Gap between bands −2 and −1 of a Dirac cone in a centred rectangular superlattice with plane group cm

In the infinite plane, H = σ·p + U + mσz with p = −i∇ and

U = 0
m = 0.5 − 0.8 C₁ + 0.2 C₂
C₁ = cos x cos y
C₂ = sin 2y

The coordinates are the phases of the reciprocal basis vectors b₁ and b₂, the second anticlockwise of the first, and energies are in units of ħ|b₁| times the cone's velocity. Reciprocal vectors G = (h, j) have integer entries with h + j even, and |G|² = h² + 2j². Number the bands in order as …, −1, 1, …, continuing from the bare cones. Bound Δ = min E₋₁(k) − max E₋₂(k).

Bounds, including those on ‖W‖ and |k| below, are rounded outwards (lower ones down, upper ones up). Percentages and bounds on Δ come from the printed numbers.

Subdivision bounds the two entries of W = U + mσz: −0.39 ≤ 0.5 − 0.8 C₁ + 0.2 C₂ ≤ 1.39 and −1.39 ≤ −0.5 + 0.8 C₁ − 0.2 C₂ ≤ 0.39. So ‖W‖ ≤ 1.39.

H has no lowest level, so a truncated matrix A gives no bound by itself. In the window |E| < 2, and for |k| ≤ 1.061, an omitted wave keeps a margin d = |G| − 1.061 − 1.39 − 2. If every d is positive, the omitted block of H − E has an inverse between ±1/d, even while W is being switched on. So by the Schur complement, with N states kept, bands −2 and −1 lie between levels N/2 − 1 and N/2 of A − R and the same levels of A + R, where R = Σ W|p⟩⟨p|W/d over the omitted states. A bound counts only if it falls inside the window. Where a coarse search puts the edges:

states | least d | E₋₂ at (1, 0), in A | certified | E₋₁ at (1, 0), in A | certified
18 | (√11 − 1.061) − 3.39 ≈ −1.13 | −1.0974 | no bound | −0.9846 | no bound
46 | (√24 − 1.061) − 3.39 ≈ 0.45 | −1.0993 | [−1.1001, −1.0984] | −0.9956 | [−0.9964, −0.9947]
86 | (√43 − 1.061) − 3.39 ≈ 2.11 | −1.09931 | [−1.09932, −1.09931] | −0.99552 | [−0.99553, −0.99552]

In A, E₋₂ is too high with 18 states, and E₋₁ is too low with 46 states and too high with 18 states. The lattice's symmetries, with the spin turned to match and time reversed for each reflection, leave 1/2 of the zone, a polygon with corners (1, 0), (−1, 0), (1, 1/4), (0, 3/4) and (−1, 1/4).

k | bare cones | E₋₂ | E₋₁
(0, 0) | −1.73, 0 | [−1.691, −1.690] | [−0.451, −0.450]
(1/2, 1/2) | −0.87, −0.87 | [−1.167, −1.166] | [−0.797, −0.796]
(1, 0) | −1.00, −1.00 | [−1.100, −1.099] | [−0.996, −0.995]
(1, 1/4) | −1.06, −1.06 | [−1.161, −1.160] | [−0.945, −0.944]

A is affine in k. On a triangle, the top Ritz value of A + R in the centre's states up to band −2 is convex, and so greatest at a corner. Six triangles give E₋₂ ≤ −0.972:

corners | top Ritz value there
(0, 0), (−1, 0), (0, 1/8) | −1.672, −1.031, −1.607
(0, 1/8), (−1, 0), (−1, 1/4) | −1.511, −1.049, −1.045
(0, 1/8), (0, 3/4), (−1, 1/4) | −1.566, −1.060, −0.995
(1, 0), (0, 0), (0, 1/8) | −1.004, −1.666, −1.600
(1, 0), (0, 3/4), (0, 1/8) | −0.978, −1.034, −1.587
(1, 0), (1, 1/4), (0, 3/4) | −0.994, −1.083, −0.972

For E₋₁, add to A − R a large multiple of the projector on the centre's states up to band −2. By its rank, the least eigenvalue is still at most the level that bounds E₋₁. That is concave, and so least at a corner. Six triangles give E₋₁ ≥ −1.080:

corners | least eigenvalue there
(0, 1/8), (−1, 0), (−1, 1/4) | −0.515, −1.042, −1.065
(0, 1/8), (0, 3/4), (−1, 1/4) | −0.532, −1.031, −1.058
(1/2, 3/8), (1, 1/4), (0, 3/4) | −0.787, −1.005, −0.992
(1, 0), (−1, 0), (0, 1/8) | −1.080, −1.075, −0.480
(1, 0), (0, 3/4), (0, 1/8) | −1.068, −1.052, −0.502
(1, 0), (1, 1/4), (1/2, 3/8) | −1.057, −1.004, −0.790

Conversely, E₋₂ ≥ −1.0982350 at about (0.987, 0) and E₋₁ ≤ −0.9960309 at about (0.991, 0), both found by the bisection below, so Δ ≤ 0.1022041. The slack is the distance to that, as a share of its size. Now bisect the worst cell repeatedly, each half keeping its parent's bound if that is better.

triangles | max E₋₂ ≤ | min E₋₁ ≥ | Δ ≥ | slack | time
6 + 6 | −0.972 | −1.080 | −0.108 | 206% | 0.1 s
24 + 24 | −1.054 | −1.040 | 0.014 | 86% | 0.7 s
100 + 100 | −1.09802 | −0.99654 | 0.10148 | 0.71% | 2.9 s
400 + 400 | −1.0982324 | −0.9960344 | 0.1021980 | 0.0060% | 12 s

So 0.1021980 ≤ Δ ≤ 0.1022041. Discarding the cells whose bounds rule them out puts the maximum within 0.008 of (0.987, 0) and the minimum within 0.008 of (0.991, 0), up to symmetry.